Choosing N-representability conditions beyond P, Q and G: 7 electrons in 6 orbitals of the radical [N]=C1COO1 with its C3–O4 bond stretched to 2.00 Å

The radical C₂H₂NO₂ (SMILES [N]=C1COO1, with its heavy atoms numbered from the left), with its C3–O4 bond stretched from 1.43 to 2.00 Å. Bond lengths in Å: O4–O5 1.42. We keep 7 electrons in 6 localized ROHF/6-31G orbitals of the doublet, and freeze the other 30. Filled in the mean field: 1 = s(O4), 2 = σ(O4–O5), 3 = σ(C3–O4). Half filled: 4 = p(N). Empty: 5 = σ*(C3–O4), 6 = σ*(O4–O5).

H = Σ h_pq E_pq + ½ Σ (pq|rs)(E_pq E_rs − δ_qr E_ps), where E_pq = a_p†a_q + b_p†b_q, and a and b annihilate up and down electrons. Our bounds are for this finite model, defined by these rounded integrals, with h_pq = h_qp, (pq|rs) = (qp|rs) = (rs|pq) and all others zero. Repulsion integrals under 15 were replaced by their mean field. All energies are in millihartree.
h11 = −4198, h22 = −3788, h33 = −3484, h44 = −1642, h55 = −2340, h66 = −3211, h12 = −336, h13 = −232, h14 = 2, h15 = 23, h16 = −100, h23 = −169, h24 = 53, h25 = −35, h26 = −499, h34 = −104, h35 = 701, h36 = −73, h45 = 139, h46 = 102, h56 = −32
(11|11) = 851, (11|22) = 522, (11|33) = 606, (11|44) = 161, (11|55) = 387, (11|66) = 616, (22|22) = 740, (22|33) = 474, (22|44) = 212, (22|55) = 333, (22|66) = 690, (33|33) = 640, (33|44) = 190, (33|55) = 470, (33|66) = 523, (44|44) = 623, (44|55) = 219, (44|66) = 203, (55|55) = 545, (55|66) = 353, (66|66) = 713
(12|12) = 42, (13|13) = 82, (15|15) = 36, (16|16) = 83, (23|23) = 20, (26|26) = 219, (35|35) = 149, (36|36) = 24
(11|13) = −34, (11|15) = 36, (11|16) = −38, (11|24) = −26, (11|25) = 18, (11|26) = 191, (11|34) = 33, (11|35) = −205, (11|45) = −30, (11|46) = −30, (11|56) = 20, (22|12) = 46, (22|16) = 80, (22|23) = 29, (22|24) = −19, (22|26) = −48, (22|34) = 16, (22|35) = −117, (22|36) = 21, (22|45) = −18, (33|12) = 16, (33|13) = 59, (33|15) = −29, (33|23) = 21, (33|26) = 133, (33|34) = 24, (33|35) = −129, (33|36) = 16, (33|45) = −30, (33|46) = −21, (44|24) = 17, (44|26) = −28, (44|34) = −17, (44|35) = 19, (44|45) = 32, (44|46) = 23, (55|13) = 28, (55|15) = −28, (55|25) = −15, (55|26) = 62, (55|35) = 43, (55|45) = −18, (66|12) = 32, (66|16) = 53, (66|23) = 21, (66|24) = −22, (66|26) = 27, (66|34) = 21, (66|35) = −151, (66|36) = 15, (66|45) = −22, (66|46) = −17
(12|16) = 54, (12|26) = 22, (13|15) = −53, (13|16) = −15, (23|36) = 20, (26|35) = −70, (26|46) = −15, (34|35) = −17, (36|56) = −15

How cheaply can we bound the energy E of the lowest doublet to within 1? The variational 2-RDM (two-electron reduced density matrix) lower bound, or bootstrap, is a semidefinite program. Its unknowns are the one- and two-body moments (expectation values), and it minimizes ⟨H⟩ under conditions that the true state meets. The moments that it finds, the minimizer, need not be those of any state. They can be taken real, and averaged over spin rotations. For an open shell, averaging over rotations makes the program smaller but the bound weaker. We start with the sum rules ⟨N⟩ = 7, ⟨E_pq N⟩ = 7⟨E_pq⟩ and ⟨S²⟩ = ¾, and with ⟨O†O⟩ ≥ 0 for every O that removes two electrons (the P condition), adds two (Q) or moves one (G). At each step we try further conditions, going on to larger ones, up to a limit, if none gains much. We shortlist them by their results, and from that list keep the cheapest that meets the target, or else the cheapest that gains at least half as much as the best.

For orbital 1, say, α1 = a1†a1, β1 = b1†b1, α1′ = 1 − α1, n1 = E11, m1 = 2 − n1, q1 = n1 − 1, S1 is its spin, and s1 and d1 project on single and double occupation. A configuration lists the number of electrons in each orbital. The upper bound comes from a trial state, here the lowest doublet eigenvector, at −15180.96. Its main configurations, with their weights rounded down, are 222100 91.3%, 220120 3.5%, 202102 1.7%, 221110 1.5%, 211111 0.57%, 121120 0.18%. Numbers are computed in floating point unless they are called proved. Proved bounds are rounded outwards. Unproved energies and gains can be off by 1 in their last digit, as we round them so that they add up. Working uses the printed numbers, an expectation value given without working uses the unrounded moments, and a 0 may be a small number rounded.

Step 1. P, Q and G give −15188.63, which leaves a gap of 7.67. We show a few of the moments, rounded, in units of 10⁻⁴. We mostly pick ones that differ a lot from the trial state's, or that a test below depends on.
moment | meaning | trial state | minimizer
q4 | excess electrons in p(N) | 12 | 40
m3q4 | holes in σ(C3–O4) times excess electrons in p(N) | 27 | −143
n5n6 | electrons in σ*(C3–O4) times electrons in σ*(O4–O5) | 133 | 759
q4n5 | excess electrons in p(N) times electrons in σ*(C3–O4) | 10 | −171
S4·S5 | spin correlation of p(N) and σ*(C3–O4) | 0 | −131
E53² | a pair from σ(C3–O4) to σ*(C3–O4) | −3698 | −3973
E62² | a pair from σ(O4–O5) to σ*(O4–O5) | −2714 | −2873
Against the trial state, the minimizer changes the terms of H that move no electrons by +15.0. Among the others, it saves most on moving a pair from σ(C3–O4) to σ*(C3–O4) (−4.1), then a pair from σ(O4–O5) to σ*(O4–O5) (−3.5), then two electrons from σ(O4–O5) and σ(C3–O4) to σ*(C3–O4) and σ*(O4–O5) (−3.2).

Erdahl's T1 condition is ⟨O†O + OO†⟩ ≥ 0 for any sum O of products of three annihilators. The three-body terms cancel. T2 is like T1, but for products of a creator followed by two annihilators. The negative eigenvalues of the whole T1 matrix, over spin orbitals, add up to −3060 in those units, with most weight on products of the orbitals 236 (12%), 256 (11%), 345 (9%) and 246 (8%). Those of T2 add up to −12990, led by 5†36 (5%), 6†36 (4%), 5†26 (4%) and 6†56 (4%).

To find the numbered tests, we scan thousands of simple inequalities at the minimizer, and pick a few that it breaks, favouring short ones with a large estimated gain.

(1) X = α4 + β4 + α5 − 1 takes integer values, so X(X − 1) ≥ 0.
⟨½X(X − 1)⟩ = ⟨1 − α4 − β4 − α5 + α4β4 + α4α5 + β4α5⟩ = 10000 − 5020 − 5020 − 625 + 48 + 226 + 313 = −78, which is impossible. The trial state gives 9.7.

(2) An orbital that is empty or doubly occupied acts as a spin ½ (Anderson's pseudospin), which adding a pair flips. W = ¼[(n3 − 1)(n4 − 1) − (E34² + E43²)] is a product of the pseudospins of σ(C3–O4) and p(N). It is ¼ or −¾ if neither is singly occupied, and otherwise 0. So W ≤ ¼(1 − s4).
⟨¼(1 − s4) − W⟩ = ⟨¼ − ¼ q4 − ¼ s4 + ¼ m3q4 + ½ E43²⟩ = 2500 − ¼(40) − ¼(9944) + ¼(−143) + ½(−13) ≈ −38, which is impossible. The trial state gives 4.8.

Braces limit O to some orbitals. Three sets in braces give the orbitals for each of O's three factors. We can ask that a few orbitals have a positive reduced density matrix, with only the electron numbers and spins that the other orbitals can complete. Its higher moments are new unknowns, shared with any other condition on those orbitals.
A condition's cost is its number of Lagrange multipliers: one for an equation or inequality, and r(r + 1)/2 for each spin block with r rows, which makes 2034 for P, Q and G. Its least eigenvalue is that of its matrix at the current minimizer, in the moments' units, with a row for each distinct product of operators. Its gain is the rise in the bound when we add it and solve again. A density matrix has a row for each allowed state. Higher moments are chosen to make the least eigenvalue as large as possible, even where kept conditions share them.
To search for good orbitals for a type of condition, we estimate the gains of many choices, solve with up to three of the most promising, and list the best. Other candidates may just take the orbitals of a numbered test. In all we solve with 15 conditions, and list 8.
condition | cost | least eigenvalue | gain
(2) alone | 1 | – | 0.31
(1) alone | 1 | – | 0.63
density matrix of {4,5} | 15 | −20 | 0.78
(2) for every choice of orbitals | 30 | – | 0.31
T1 on {3,4,5} | 37 | −97 | 1.03
T2 on {3,4} | 39 | −85 | 0.69
T1 on {4}{3,5}{3,4,6} | 51 | −111 | 2.15
T2 on {3,5}†{4,6}{2,4,5} | 308 | −124 | 1.64
We keep T1 on {4}{3,5}{3,4,6}, and the gap falls to 5.52.

Step 2.
moment | meaning | trial state | minimizer
d6 | σ*(O4–O5) doubly occupied | 225 | 259
n5n6 | electrons in σ*(C3–O4) times electrons in σ*(O4–O5) | 133 | 599
S3·S6 | spin correlation of σ(C3–O4) and σ*(O4–O5) | 3 | 37
S4·S6 | spin correlation of p(N) and σ*(O4–O5) | 0 | −132
E62E53 | electrons from σ(O4–O5) to σ*(O4–O5) and from σ(C3–O4) to σ*(C3–O4) | 1423 | 1678

The negative eigenvalues of T1 add up to −1965, led by 256 (15%), 246 (11%), 356 (8%) and 236 (8%). Those of T2 add up to −9657, led by 3†26 (5%), 6†36 (5%), 6†56 (4%) and 5†36 (4%).

(3) While σ*(O4–O5) holds one electron, the other orbitals have spin 0 or 1, to make ½ in all. Then S6·S = ½(S² + S6² − (S − S6)²) is ¾ or −¼. So S6·S ≥ −¼ s6.
⟨S6·S⟩ = ⟨¾ s6 + S1·S6 + S2·S6 + S3·S6 + S4·S6 + S5·S6⟩ = ¾(83) + 2 + (−56) + 37 + (−132) + (−51) ≈ −138
⟨¼ s6 + S6·S⟩ = ¼(83) + (−138) ≈ −117, which is impossible. The trial state gives 20. Mixing in 117/137 ≈ 85% of the trial state would repair it, so alone it can close at most that much of the gap.

(4) W = S4·S6 − 3 S3·S6 vanishes unless σ*(O4–O5) has an unpaired electron. If only orbital 4 has one too, W ≥ −¾, and if only 3 has, W ≥ −¾. If both have, W is −½ in the quartet and ½ ± ½√13 in the doublets. So, rounding down, W ≥ −(11/8) s6.
⟨(11/8) s6 + S4·S6 − 3 S3·S6⟩ = (11/8)(83) + (−132) − 3(37) ≈ −129, which is impossible. The trial state gives 95.

We solve with 16 conditions, and list 9.
condition | cost | least eigenvalue | gain
(3) alone | 1 | – | 0.12
(3) for every choice of orbitals | 6 | – | 0.12
T2 on {4,6} | 39 | −47 | 0.05
density matrix of {3,4,6} | 104 | −6.0 | 0.47
(4) for every choice of orbitals | 120 | – | 0.11
T1 on {2,3,5,6} | 220 | −79 | 0.81
T2 on {3,5}†{4,6}{2,4,5} | 308 | −55 | 0.42
T2 on {2,6}†{4,6}{3,4,5} | 308 | −87 | 0.86
T1 on {3,5}{3,5,6}{2,4,5,6} | 328 | −89 | 1.19
We keep T1 on {2,3,5,6}, and the gap falls to 4.71.

Step 3.
moment | meaning | trial state | minimizer
d6 | σ*(O4–O5) doubly occupied | 225 | 256
S2·S4 | spin correlation of σ(O4–O5) and p(N) | 0 | 75
S4·S6 | spin correlation of p(N) and σ*(O4–O5) | 0 | −104
E64 | an electron from p(N) to σ*(O4–O5) | −59 | −182
E64m3 | an electron from p(N) to σ*(O4–O5), times holes in σ(C3–O4) | −40 | −435

The negative eigenvalues of T1 add up to −1336, led by 256 (16%), 246 (14%), 356 (9%) and 236 (5%). Those of T2 add up to −6344, led by 3†26 (5%), 6†36 (5%), 6†56 (5%) and 6†46 (4%).

(5) This tests the amplitude for moving an electron from p(N) to σ*(O4–O5) with the T2 operators u = b6†b3a6, v = b2†a2b3 and w = b4†b3a6, writing (u,v) for ⟨u†v + vu†⟩.
(u,u) = ⟨β3α6β6′ + β3′α6′β6⟩ = ⟨α6 − β3′α6 + β3′β6 − α6β6⟩ = 296 − 97 + 83 − 256 = 26
(v,v) = ⟨α2β2′β3 + α2′β2β3′⟩ = ⟨β2′ − α2′β2′ + α2′β3′ − β2′β3′⟩ = 266 − 210 + 80 − 66 = 70
(w,w) = ⟨β3β4′α6 + β3′β4α6′⟩ = ⟨α6 + β3′β4 − β3′α6 − β4α6⟩ = 296 + 283 − 97 − 182 = 300
(u,v) = ⟨a2†b6†b2a6⟩ = 36
(u,w) = ⟨b6†b4β3′ − b6†b4α6⟩ = −103 − 12 = −115
(v,w) = ⟨a6†b2†b4a2⟩ = −3
For O = 4u − 2v + w, (O,O) = 16(26) + 4(70) + 300 − 16(36) + 8(−115) − 4(−3) = −488, which is impossible. The trial state gives 495. So alone it can close at most 488/983 ≈ 50% of the gap.

(6) The spin of p(N) can couple to σ(O4–O5) only while that holds one electron, and S2·S4 is −¾ in a singlet and ¼ in a triplet. So S2·S4 ≤ ¼ s2.
⟨¼ s2 − S2·S4⟩ = ¼(113) − 75 ≈ −47, which is impossible. The trial state gives 24.6.

T2′ extends T2 by letting each of its two squares add its own single annihilators, on any of the same orbitals, to O.
We solve with 24 conditions, and list 12.
condition | cost | least eigenvalue | gain
(5) alone | 1 | – | 0.14
(5) with any coefficients | 6 | −27 | 0.15
density matrix of {2,4} | 15 | −24 | 0.04
(6) for every choice of orbitals | 30 | – | 0.03
T2 on {4,6} | 39 | −29 | 0.02
T2 on {2,4,6}†{6}{3,5} | 99 | −48 | 0.28
T1 on {1,2,4,6} | 220 | −91 | 0.47
T1 on {2,6}{2,4,6}{3,4,5,6} | 328 | −90 | 0.55
T1 on {3,5}{3,5,6}{2,4,5,6} | 328 | −35 | 0.39
T2 on {2,6}†{3,5}{1,4,5,6} | 570 | −50 | 0.65
T2′ on {2,4,6}†{2,6}{3,5} | 673 | −56 | 0.63
T1 on {2,3,5}{2,4,5,6}{3,4,5,6} | 796 | −86 | 1.08
We keep T1 on {2,6}{2,4,6}{3,4,5,6}, and the gap falls to 4.16.

Step 4.
moment | meaning | trial state | minimizer
d6 | σ*(O4–O5) doubly occupied | 225 | 252
m3n6 | holes in σ(C3–O4) times electrons in σ*(O4–O5) | 141 | 296
n5n6 | electrons in σ*(C3–O4) times electrons in σ*(O4–O5) | 133 | 328
S5·S6 | spin correlation of σ*(C3–O4) and σ*(O4–O5) | −5 | −25
E52E63 | electrons from σ(O4–O5) to σ*(C3–O4) and from σ(C3–O4) to σ*(O4–O5) | −602 | −365
Against the trial state, the minimizer changes the terms of H that move no electrons by +11.3. Among the others, it saves most on moving two electrons from σ(O4–O5) and σ(C3–O4) to σ*(C3–O4) and σ*(O4–O5) (−2.3), then an electron from σ(C3–O4) to σ*(C3–O4) (−2.1), then an electron from s(O4) to σ(C3–O4) (−1.6).

The negative eigenvalues of T1 add up to −771, led by 235 (9%), 256 (8%), 345 (8%) and 246 (8%). Those of T2 add up to −4235, led by 6†35 (4%), 5†26 (4%), 6†36 (4%) and 3†26 (4%).

(7) This tests the amplitude for moving two electrons from σ(O4–O5) and σ*(C3–O4) to σ(C3–O4) and σ*(O4–O5) with the T2 operators u = b6†a5a6, v = b2†a3a6, w = b6†a2a5 and x = b6†a4a5.
(u,u) = ⟨α5α6β6′ + α5′α6′β6⟩ = ⟨β6 + α5α6 − α5β6 − α6β6⟩ = 22
(v,v) = ⟨β2′α3α6 + β2α3′α6′⟩ = ⟨α3′ − β2′α3′ + β2′α6 − α3′α6⟩ = 639
(w,w) = ⟨α2α5β6′ + α2′α5′β6⟩ = ⟨α5 − α2′α5 + α2′β6 − α5β6⟩ = 648
(x,x) = ⟨α4α5β6′ + α4′α5′β6⟩ = ⟨β6 + α4α5 − α4β6 − α5β6⟩ = 339
(u,v) = ⟨−a3†b6†b2a5⟩ = 93
(u,w) = ⟨−a6†a2α5 + a6†a2β6⟩ = −93
(u,x) = ⟨−a6†a4α5 + a6†a4β6⟩ = 62
(v,w) = 0
(v,x) = 0
(w,x) = ⟨a4†a2α5 − a4†a2β6⟩ = −22
For O = 7u − v + w − x, (O,O) = 49(22) + 639 + 648 + 339 − 14(93) + 14(−93) − 14(62) − 2(0) + 2(0) − 2(−22) = −724, which is impossible. The trial state gives 527. So alone it can close at most 724/1251 ≈ 58% of the gap.

Doublet or quartet limits O to that spin.
We solve with 23 conditions, and list 11.
condition | cost | least eigenvalue | gain
(7) alone | 1 | – | 0.07
T1 on {1,2,4,6} | 220 | −24 | 0.19
T2 on {2,6}†{3,5}{2,4,6} | 378 | −23 | 0.29
T2 on {1,2,6} | 423 | −5.5 | 0.07
T2 on {2,3,4,6}†{2,6}{3,5} | 664 | −26 | 0.37
T1 on {1,3,6}{1,2,3,5}{1,2,5,6} | 796 | −23 | 0.68
T1 on {2,3,5}{2,4,5,6}{3,4,5,6} | 796 | −37 | 0.58
T1 on {1,2,3,5,6} | 875 | −26 | 0.82
density matrices of {1,2,3,6} and {2,3,5,6} | 1692 | −0.89 | 1.76
quartet T2 on {1,2,3,4,5,6}†{1,3,5,6}{2,3,5,6} | 1830 | −39 | 1.15
T2 on {3,4,5,6}†{2,3,6}{3,5,6} | 1896 | −37 | 0.50
We keep the density matrices of {1,2,3,6} and {2,3,5,6}, and the gap falls to 2.40.

Step 5.
moment | meaning | trial state | minimizer
S1·S4 | spin correlation of s(O4) and p(N) | 0 | 16
S4·S6 | spin correlation of p(N) and σ*(O4–O5) | 0 | −30
E53 | an electron from σ(C3–O4) to σ*(C3–O4) | 1355 | 1373
E42n4 | an electron from σ(O4–O5) to p(N), times electrons in p(N) | −4 | −64
E43E53 | electrons from σ(C3–O4) to p(N) and from σ(C3–O4) to σ*(C3–O4) | 359 | 513

The negative eigenvalues of T1 add up to −483, led by 345 (14%), 246 (10%), 235 (9%) and 445 (8%). Those of T2 add up to −2154, led by 5†35 (5%), 4†35 (4%), 3†35 (4%) and 6†35 (4%).

(8) This tests the amplitude for moving two electrons from σ(C3–O4) to p(N) and σ*(C3–O4) with the T2 operators u = b3†a4b4, v = b3†a2b4, w = a5†a3a4 and x = b5†a3b4.
(u,u) = ⟨β3′α4β4 + β3α4′β4′⟩ = ⟨1 − β3′ − α4 − β4 + β3′α4 + β3′β4 + α4β4⟩ = 25
(v,v) = ⟨α2β3′β4 + α2′β3β4′⟩ = ⟨α2′ − α2′β3′ − α2′β4 + β3′β4⟩ = 354
(w,w) = ⟨α3α4α5′ + α3′α4′α5⟩ = ⟨α4 − α3′α4 + α3′α5 − α4α5⟩ = 4973
(x,x) = ⟨α3β4β5′ + α3′β4′β5⟩ = ⟨β4 − α3′β4 + α3′β5 − β4β5⟩ = 4863
(u,v) = ⟨−a4†a2 + a4†a2β3′ + a4†a2β4⟩ = −43
(u,w) = ⟨−a5†b4†b3a3⟩ = −256
(u,x) = ⟨−a4†b5†b3a3⟩ = −256
(v,w) = 0
(v,x) = ⟨−a2†b5†b3a3⟩ = 17
(w,x) = ⟨a4†b5†b4a5⟩ = −7
For O = 20u + 2v + w + x, (O,O) = 400(25) + 4(354) + 4973 + 4863 + 80(−43) + 40(−256) + 40(−256) + 4(0) + 4(17) + 2(−7) = −2614, which is impossible. The trial state gives 3106.

Three-positivity is ⟨O†O⟩ ≥ 0 for every O with terms of degree one and three, with the three-body moments as new unknowns.
We solve with 14 conditions, and list 7.
condition | cost | least eigenvalue | gain
T2 on {3,5}†{4}{2,3,4} | 65 | −13 | 0.05
T1 on {1,3,4,5} | 220 | −19 | 0.10
T2 on {3,4,5} | 423 | −10 | 0.03
three-positivity on {3,4,5} | 1094 | −7.2 | 0.14
quartet T2 on {1,2,3,4,5,6}†{1,3,5,6}{2,3,5,6} | 1830 | −24 | 0.37
all of T1 | 2695 | −49 | 0.91
T2′ on {2,3,4,5,6}†{3,4,5,6}{3,4,5,6} | 4560 | −58 | 0.73
We keep all of T1, and the gap falls to 1.49.

Step 6.
moment | meaning | trial state | minimizer
s4 | p(N) singly occupied | 9979 | 9959
n5n6 | electrons in σ*(C3–O4) times electrons in σ*(O4–O5) | 133 | 180
S4·S6 | spin correlation of p(N) and σ*(O4–O5) | 0 | −9
E64 | an electron from p(N) to σ*(O4–O5) | −59 | −66
E62E53 | electrons from σ(O4–O5) to σ*(O4–O5) and from σ(C3–O4) to σ*(C3–O4) | 1423 | 1486

The negative eigenvalues of T2 add up to −491, led by 5†35 (9%), 6†36 (6%), 6†56 (6%) and 3†35 (5%).

We solve with 9 conditions, and list 5.
condition | cost | least eigenvalue | gain
density matrices of {1,2,4}, {1,2,5}, {1,3,4} and {1,3,5} | 416 | −0.09 | 0.01
three-positivity on {1,2,5} | 1094 | 0.25 | 0.00
T2 on {1,2,4,6} | 2380 | −3.3 | 0.01
T2′ on {1,2,3,4,5,6}†{2,3,6}{1,2,3,5,6} | 11076 | −17 | 0.39
all of T2 | 27531 | −44 | 0.91
We keep all of T2, and the gap falls to 0.58.

These six additions cost 32517, and meet the target. Leaving out each addition in turn would lose 0.00, 0.00, 0.00, 0.04, 0.08 and 0.91. So all of T1, the costliest that the target can spare, could now be dropped, which would save 2695 and leave a gap of 0.66. For comparison, P, Q and G would leave 2.05 with all of T1 at a cost of 2695, or 0.35 with all of T2′ at a cost of 30201.

For the member of the multiplet with Sz = S, which S₊ annihilates, instead of the average over rotations, P, Q and G alone would cost 5772 and leave an energy gap of 4.22.

For the conditions that we kept, the Lagrange multipliers write H as a constant plus terms with nonnegative expectation values (a sum-of-squares certificate, too long to print). Rounding them and the trial state, checking in exact arithmetic and rounding the result outwards proves −15181.55 ≤ E ≤ −15180.96.
Evaluating the certificate in the trial state shows where the remaining gap is, rounded so as to add up: 0.02 in P, 0.03 in Q, 0.07 in G, 0.04 in the density matrices of {1,2,3,6} and {2,3,5,6}, 0.08 in all of T1 and 0.34 in all of T2. The other conditions have under 0.01 each.